Temple and Schur bounds for Cu₅ as a centred tetrahedron

All 5 sites are Cu²⁺ (s = 1/2). H = Σ J Sᵢ·Sⱼ over 10 bonds (model values, cm⁻¹):
J = 100 on 1–2, 1–3, 1–4, 2–4, 3–4
J = 80 on 2–3
J = 45 on 2–5
J = 40 on 1–5, 3–5, 4–5
Bound E(S), the lowest energy of total spin S, and find the ground state's spin.

Bounds are rounded outwards (lower ones down, upper ones up), and the squared elements w and the terms of Schur's sum are rounded up. Errors and differences come from the printed numbers.

With S(…) summing spins, H is H₀ = 80 S₂·S₃ + 100 S₁·S(2,3) + 100 S(1,2,3)·S₄ + 40 S(1,2,3,4)·S₅ plus V = 5 S₂·S₅. If S(2,3), S(1,2,3) and S(1,2,3,4) have spins a, b and c, H₀ has Kambe's levels ε = −10 a(a+1) + 30 c(c+1) + 20 S(S+1) − 150. Also 5 S₂·S₅ ≥ −5×(1/2)×(1/2 + 1) = −3.75.

By Weyl, a sector's nth level is at least its nth ε − 3.75; ρ is this bound for n = 2. Its first Kambe state has ⟨H⟩ = η ≥ E, where each bond of V adds J × projection factors × the dot product of the groups it joins. V's squared elements w to other states follow from 6j symbols, and only nonzero ones are listed. Temple gives E ≥ η − Σw/(ρ − η) if η < ρ. The Schur complement gives E ≥ L if L < ρ and Σ w/(ε − 3.75 − L) ≤ η − L.

S = 1/2, 5 multiplets: (a, b, c) = (1, 1/2, 0) at ε = −155, (0, 1/2, 0) at −135, (1, 1/2, 1) at −95, (1, 3/2, 1) at −95, …
  η = −155 + 0 = −155, and ρ = −138.75.
  To (1, 1/2, 1) at −95: w = 5²×1/12 < 2.084
  To (1, 3/2, 1) at −95: w = 5²×1/24 < 1.042
  To (0, 1/2, 1) at −75: w = 5²×1/16 = 1.5625
  Temple: E ≥ −155 − 4.6885/16.25 ≥ −155.2886.
  Schur: L = −155.076 works, as 2.084/56.326 + 1.042/56.326 + 1.5625/76.326 ≤ 0.037 + 0.0185 + 0.02048 = 0.07598 ≤ 0.076.

S = 3/2, 4 multiplets: (a, b, c) = (1, 1/2, 1) at ε = −35, (1, 3/2, 1) at −35, (0, 1/2, 1) at −15, (1, 3/2, 2) at 85.
  η = −35 + 5×(1/3)×(1/2) = −205/6, between −34.16667 and −34.16666. The lowest ε is degenerate, so Weyl's E ≥ −38.75 stands.

Diagonalization certifies −155.07435 ≤ E(1/2) ≤ −155.07434. Errors from that upper end, relative to η − E ≈ −155 + 155.07434 = 0.07434, with Schur and Ritz keeping the lowest Kambe states exactly:
  Weyl: ≥ −158.75 (4944%)
  Temple: ≥ −155.2886 (288%)
  1 to 2 states: ≥ −155.076 (2.2%), ≤ −155 (100%)
  4 states: ≥ −155.0754 (1.4%), ≤ −155.0531 (29%)

For other spins Weyl gives E(5/2) ≥ 181.25 from (1, 3/2, 2). So S = 1/2 is lowest, by between −38.75 + 155.07434 = 116.32434 and −34.16666 + 155.07435 = 120.90769 cm⁻¹.